Closed-walk bounds for the Γ-matrix Kitaev model on a bond-depleted simple cubic lattice, K = (1, 1, 1)

Spins 3/2, each with five anticommuting Hermitian matrices Γ that square to 1, sit on an infinite simple cubic lattice with 1/3 of its bonds removed. Its 3D cell has eight sites (A1 to A4, B1 to B4), and A2(0,1,0) is A2 shifted by (0,1,0) cells. Each cell's 16 bonds form three symmetry classes:
class 1, K₁ = 1: A1–A2, A1–A2(0,1,0), A1–A4, A1–A4(0,0,1), A2–A3, A2–A3(0,0,1), A3–A4, A3–A4(0,−1,0) (making sheets)
class 2, K₂ = 1: B1–B2, B1–B3, B2–B4, B3–B4 (making squares)
class 3, K₃ = 1: A1–B4, A2–B3(−1,0,0), A3–B1, A4–B2(−1,1,−1) (making dimers)
A site uses a different Γ for each of its bonds in H = Σ K ΓᵢΓⱼ. Bound the ground-state energy per site, e, without assuming a flux sector.

Bounds are rounded outwards (lower ones down, upper ones up), and any percentage after “over” down. Gaps come from the printed bounds.

Kitaev's mapping turns H into free Majorana fermions with conserved bond signs uᵢⱼ = −uⱼᵢ = ±1. For the best signs, e = −⟨|ε|⟩/2, averaged over the eigenvalues ε of Mᵢⱼ = iKuᵢⱼ. Row sums show |ε| ≤ 5. The moments μₙ = ⟨εⁿ⟩ count closed walks, and odd loops cancel against their reverses. Let w₁, w₂, w₃, w₄, w₅, w₆ be the mean product of iu around these loops, from −1 (π flux) to 1:
w₁: A1–A2–A3–A4, two squares a cell
w₂: A1–A2–A3(0,0,1)–A4(0,0,1), two squares a cell
w₃: B1–B2–B4–B3, one square a cell
w₄: A1–A4–A3–A2–A3(0,0,1)–A4(0,0,1), eight hexagons a cell
w₅: A1–A2–A3–B1–B2–B4, four hexagons a cell
w₆: A1–A2–A3–B1–B3–B4, four hexagons a cell
With ΣK² = 5 at A1 and 3 at B1,
  μ₂ = 4
  μ₄ = 30 + 2w₁ + 2w₂ + w₃
  μ₆ = 280 + 48w₁ + 48w₂ + 12w₃ + 12w₄ + 6w₅ + 6w₆
  μ₈ = 2931 + 864w₁ + 864w₂ + 128w₃ + 400w₄ + 144w₅ + 144w₆ + 120v
where −1 ≤ v ≤ 1 averages the 52 further loops a cell that 8 steps can trace.

Cauchy–Schwarz gives e ≥ −√μ₂/2 ≥ −1.0000. An even polynomial that touches t = |ε| from above at 3/2 and 3 uses more:
  8019 + 6075t² − 432t⁴ + 16t⁶ − 13122t = (2t − 3)²(t − 3)²(99 + 36t + 4t²) ≥ 0.
Averaging gives 13122⟨|ε|⟩ ≤ 23839 − 96w₁ − 96w₂ − 240w₃ + 192w₄ + 96w₅ + 96w₆, which is at most 24655, at w₁ = −1, w₂ = −1, w₃ = −1, w₄ = 1, w₅ = 1 and w₆ = 1. So e ≥ −24655/26244 > −0.9395.

For a trial sector, take u = 1 along each bond as listed, but −1 on A1–A4(0,0,1), A2–A3(0,0,1) and B1–B3, repeated in every cell. Then w₁ = −1, w₂ = −1, w₃ = −1, w₄ = 1, w₅ = 1 and w₆ = −1, and this sector has μ₄ = 25 and μ₆ = 184. Hölder's inequality gives e ≤ −√(μ₂³/μ₄)/2 ≤ −0.8000, and polynomials under |ε| of degree 8, 12 and 32 give −0.8740, −0.8974 and −0.9129. An uncertified band sum is −0.9141.

Any even polynomial above |ε| on [0, 5] bounds e from below once every loop is given its worst flux. A linear program picks one of each degree, and Sturm's theorem checks it. An entry keeps the bound of an earlier polynomial, of the same or a lower degree, where that is higher. The last two columns describe the uncertified optimum, and like the gap they use the loop relations.
degree | loop types | e ≥ | with loop relations | relative gap to −0.9129 | touches at t | w₁, w₂, w₃, w₄
2 | 0 | −1.0000 | −1.0000 | 9.5% | 2.0 | –
4 | 3 | −0.9761 | −0.9761 | 6.9% | 1.9, 5.0 | −1, −1, −1
6 | 6 | −0.9392 | −0.9293 | 1.8% | 1.3, 2.9 | −0.83, −0.83, −1, 1
8 | 16 | −0.9392 | −0.9264 | 1.5% | 1.2, 2.7, 5.0 | −1, −1, −1, 1
10 | 65 | −0.9392 | −0.9199 | 0.77% | 1.1, 2.4, 3.2 | −0.95, −0.95, −1, 1
12 | 355 | −0.9392 | −0.9187 | 0.64% | 1.0, 2.3, 3.0, 5.0 | −0.98, −0.98, −1, 1
Loops of types 1 and 5 merge into one of type 6, whose sign is their product. That relation requires −w₁ + w₅ + w₆ ≤ 1. Without the relations, the optimum at degree 6 has w₁ = −1, w₅ = 1 and w₆ = 1, which makes the left side 3.

The best lower bound is the table's entry for degree 12 with loop relations, from a separate polynomial that isn't printed. So −0.9187 ≤ e ≤ −0.9129. At degree 12 with the loop relations, w₁ ≥ −0.44 would force e ≥ −0.9127, so over 72% of those squares have π flux; and w₂ ≥ −0.43 would force e ≥ −0.9127, so over 71% of those squares have π flux; and w₃ ≥ −0.59 would force e ≥ −0.9127, so over 79% of those squares have π flux. Only w₁, w₂ and w₃ were tested in this way.